Rotating before bounding: a compass model in a field on a star with four arms

Each site has a spin ½ with Pauli matrices X, Y, Z, and a string is a product of these. Enclose the lowest eigenvalue E₀ of
  (a) H = −3Z₁Z₂ − 3Y₁Y₃ − 3X₁X₄ − 3X₁X₅ − Z₁ − Z₂ − Z₃ − Z₄ − Z₅
  (b) H = −2X₁X₂ − 2Y₁Y₃ − 2Z₁Z₄ − 2X₁X₅ − X₁ − X₂ − X₃ − X₄ − X₅
  (c) H = −2Y₁Y₂ − 2X₁X₃ − 2Z₁Z₄ − 2X₁X₅ − Y₁ − Y₂ − Y₃ − Y₄ − Y₅

Bounds, including intermediate ones, are rounded outwards (lower ones down, upper ones up). Percentages come from the rounded numbers as printed.

(a) A sum Σ aP of mutually anticommuting strings squares to Σ a², so it is at least −√(Σ a²). Splitting the terms into such groups,
  −3Z₁Z₂ − 3Y₁Y₃ − 3X₁X₄ ≥ −√(9 + 9 + 9) = −3√3
  −3X₁X₅ − Z₅ ≥ −√(9 + 1) = −√10
  −Z₁ − Z₂ − Z₃ − Z₄ ≥ −4 (term by term)
and E₀ ≥ −4 − 3√3 − √10 ≥ −12.3585.

A unitary U = exp(iθG/2) keeps the spectrum but changes this bound, so G and θ can be chosen to improve it. A string P that anticommutes with G becomes U†PU = cP + i·sPG, where c = cos θ and s = sin θ. G = Z₁Y₃X₄ with c = 0.6, s = −0.8 sends
  −3Y₁Y₃ → −1.8Y₁Y₃ − 2.4X₁X₄, −3X₁X₄ → −1.8X₁X₄ + 2.4Y₁Y₃, −3X₁X₅ → −1.8X₁X₅ + 2.4Y₁Y₃X₄X₅, −Z₃ → −0.6Z₃ + 0.8Z₁X₃X₄, −Z₄ → −0.6Z₄ − 0.8Z₁Y₃Y₄
and gives H′ = −3Z₁Z₂ + 0.6Y₁Y₃ − 4.2X₁X₄ − 1.8X₁X₅ + 2.4Y₁Y₃X₄X₅ − Z₁ − Z₂ − 0.6Z₃ + 0.8Z₁X₃X₄ − 0.6Z₄ − 0.8Z₁Y₃Y₄ − Z₅.

Grouping again,
  −Z₁ + 0.6Y₁Y₃ − 1.8X₁X₅ ≥ −2.145
  −Z₂ ≥ −1
  −3Z₁Z₂ − 4.2X₁X₄ + 2.4Y₁Y₃X₄X₅ ≥ −5.693
  −0.6Z₃ + 0.8Z₁X₃X₄ ≥ −1
  −0.6Z₄ − 0.8Z₁Y₃Y₄ ≥ −1
  −Z₅ ≥ −1
so E₀ ≥ −11.838.

For an upper bound, use the original H and start from the state with Z₁ = Z₂ = Z₃ = Z₄ = Z₅ = 1. Apply U in turn for
  G = X₁Y₅, c₁ = 15/17, s₁ = −8/17
  G = X₁Y₄, c₂ = 4/5, s₂ = −3/5
  G = Y₁X₃, c₃ = 12/13, s₃ = 5/13
Only products of the fixed strings have nonzero means in the starting state, so ⟨Z₁Z₂⟩ = ⟨Z₁⟩ = c₁c₂c₃ = 144/221, ⟨Y₁Y₃⟩ = s₃ = 5/13, ⟨X₁X₄⟩ = −s₂c₃ = 36/65, ⟨X₁X₅⟩ = −s₁c₃ = 96/221, ⟨Z₂⟩ = 1, ⟨Z₃⟩ = c₃ = 12/13, ⟨Z₄⟩ = c₂ = 4/5, ⟨Z₅⟩ = c₁ = 15/17. This gives ⟨H⟩ = −3·(144/221) − 3·(5/13) − 3·(36/65) − 3·(96/221) − 144/221 − 1 − 12/13 − 4/5 − 15/17 = −2283/221 ≤ −10.3303.

Hence −11.838 ≤ E₀ ≤ −10.3303, a gap of 15% of the trial energy's depth below the spectrum's mean (at 0). Numerically (uncertified) E₀ ≈ −10.5892, so the lower bound has 83% of the slack.

(b) Grouping the terms,
  −2Y₁Y₃ − 2Z₁Z₄ − 2X₁X₅ ≥ −√(4 + 4 + 4) = −2√3
  −X₁ − X₂ − 2X₁X₂ − X₃ − X₄ − X₅ ≥ −7 (term by term)
and E₀ ≥ −7 − 2√3 ≥ −10.4642.

G = Z₁X₂Y₃ with c = 0.6, s = −0.8 sends
  −2X₁X₂ → −1.2X₁X₂ + 1.6Y₁Y₃, −2Y₁Y₃ → −1.2Y₁Y₃ − 1.6X₁X₂, −2X₁X₅ → −1.2X₁X₅ + 1.6Y₁X₂Y₃X₅, −X₁ → −0.6X₁ + 0.8Y₁X₂Y₃, −X₃ → −0.6X₃ − 0.8Z₁X₂Z₃
and gives H′ = −2.8X₁X₂ + 0.4Y₁Y₃ − 2Z₁Z₄ − 1.2X₁X₅ + 1.6Y₁X₂Y₃X₅ − 0.6X₁ + 0.8Y₁X₂Y₃ − X₂ − 0.6X₃ − 0.8Z₁X₂Z₃ − X₄ − X₅.

Grouping again,
  −0.6X₁ − 0.8Z₁X₂Z₃ ≥ −1
  −X₂ ≥ −1
  −2.8X₁X₂ − 2Z₁Z₄ + 1.6Y₁X₂Y₃X₅ ≥ −3.795
  −0.6X₃ + 0.4Y₁Y₃ ≥ −0.722
  0.8Y₁X₂Y₃ − 1.2X₁X₅ ≥ −1.443
  −X₄ ≥ −1
  −X₅ ≥ −1
so E₀ ≥ −9.96.

For an upper bound, use the original H and take these blocks side by side (unnormalized, with Z = 1 on ↑):
  3|↑↑↑⟩ + 2|↑↑↓⟩ + 4|↑↓↑⟩ + 3|↑↓↓⟩ + 3|↓↑↑⟩ + 4|↓↑↓⟩ + 2|↓↓↑⟩ + 3|↓↓↓⟩ on sites 1, 3 and 4, with ⟨X₁⟩ = 17/19, ⟨X₃⟩ = ⟨X₄⟩ = 18/19, ⟨Y₁Y₃⟩ = ⟨Z₁Z₄⟩ = 6/19
  |↑⟩ + |↓⟩ on site 2, with ⟨X₂⟩ = 1
  |↑⟩ + |↓⟩ on site 5, with ⟨X₅⟩ = 1
A term's mean is the product of its parts' means in the blocks. This gives ⟨H⟩ = −2·(17/19) − 2·(6/19) − 2·(6/19) − 2·(17/19) − 17/19 − 1 − 18/19 − 18/19 − 1 = −183/19 ≤ −9.6315.

Hence −9.96 ≤ E₀ ≤ −9.6315, a gap of 3.4% of the trial energy's depth below the spectrum's mean (at 0). Numerically E₀ ≈ −9.6332, so the lower bound has over 99% of the slack.

(c) Grouping the terms,
  −2Y₁Y₂ − 2X₁X₃ − 2Z₁Z₄ ≥ −√(4 + 4 + 4) = −2√3
  −2X₁X₅ − Y₅ ≥ −√(4 + 1) = −√5
  −Y₁ − Y₂ − Y₃ − Y₄ ≥ −4 (term by term)
and E₀ ≥ −4 − 2√3 − √5 ≥ −9.7002.

G = X₁Z₄ with c = 0.96, s = 0.28 sends
  −2Y₁Y₂ → −1.92Y₁Y₂ − 0.56Z₁Y₂Z₄, −2Z₁Z₄ → −1.92Z₁Z₄ + 0.56Y₁, −Y₁ → −0.96Y₁ − 0.28Z₁Z₄, −Y₄ → −0.96Y₄ + 0.28X₁X₄
and gives H′ = −1.92Y₁Y₂ − 0.56Z₁Y₂Z₄ − 2X₁X₃ − 2.2Z₁Z₄ − 0.4Y₁ − 2X₁X₅ − Y₂ − Y₃ − 0.96Y₄ + 0.28X₁X₄ − Y₅.

Grouping again,
  −0.4Y₁ + 0.28X₁X₄ ≥ −0.489
  −Y₂ ≥ −1
  −1.92Y₁Y₂ − 2X₁X₃ − 2.2Z₁Z₄ ≥ −3.54
  −Y₃ ≥ −1
  −0.56Z₁Y₂Z₄ − 0.96Y₄ ≥ −1.112
  −2X₁X₅ − Y₅ ≥ −2.237
so E₀ ≥ −9.378.

For an upper bound, use the original H and start from the state with Y₁ = Y₂ = Y₃ = Y₄ = Y₅ = 1. Apply U in turn for
  G = Z₁X₃, c₁ = 15/17, s₁ = 8/17
  G = X₁Z₅, c₂ = 15/17, s₂ = 8/17
  G = Z₁X₄, c₃ = 12/13, s₃ = −5/13
Then ⟨Y₁Y₂⟩ = ⟨Y₁⟩ = c₁c₂c₃ = 2700/3757, ⟨X₁X₃⟩ = s₁c₃ = 96/221, ⟨Z₁Z₄⟩ = −s₃ = 5/13, ⟨X₁X₅⟩ = s₂c₃ = 96/221, ⟨Y₂⟩ = 1, ⟨Y₃⟩ = c₁ = 15/17, ⟨Y₄⟩ = c₃ = 12/13, ⟨Y₅⟩ = c₂ = 15/17. This gives ⟨H⟩ = −2·(2700/3757) − 2·(96/221) − 2·(5/13) − 2·(96/221) − 2700/3757 − 1 − 15/17 − 12/13 − 15/17 ≤ −8.3505.

Hence −9.378 ≤ E₀ ≤ −8.3505, a gap of 12% of the trial energy's depth below the spectrum's mean (at 0). Numerically E₀ ≈ −8.4390, so the lower bound has 91% of the slack.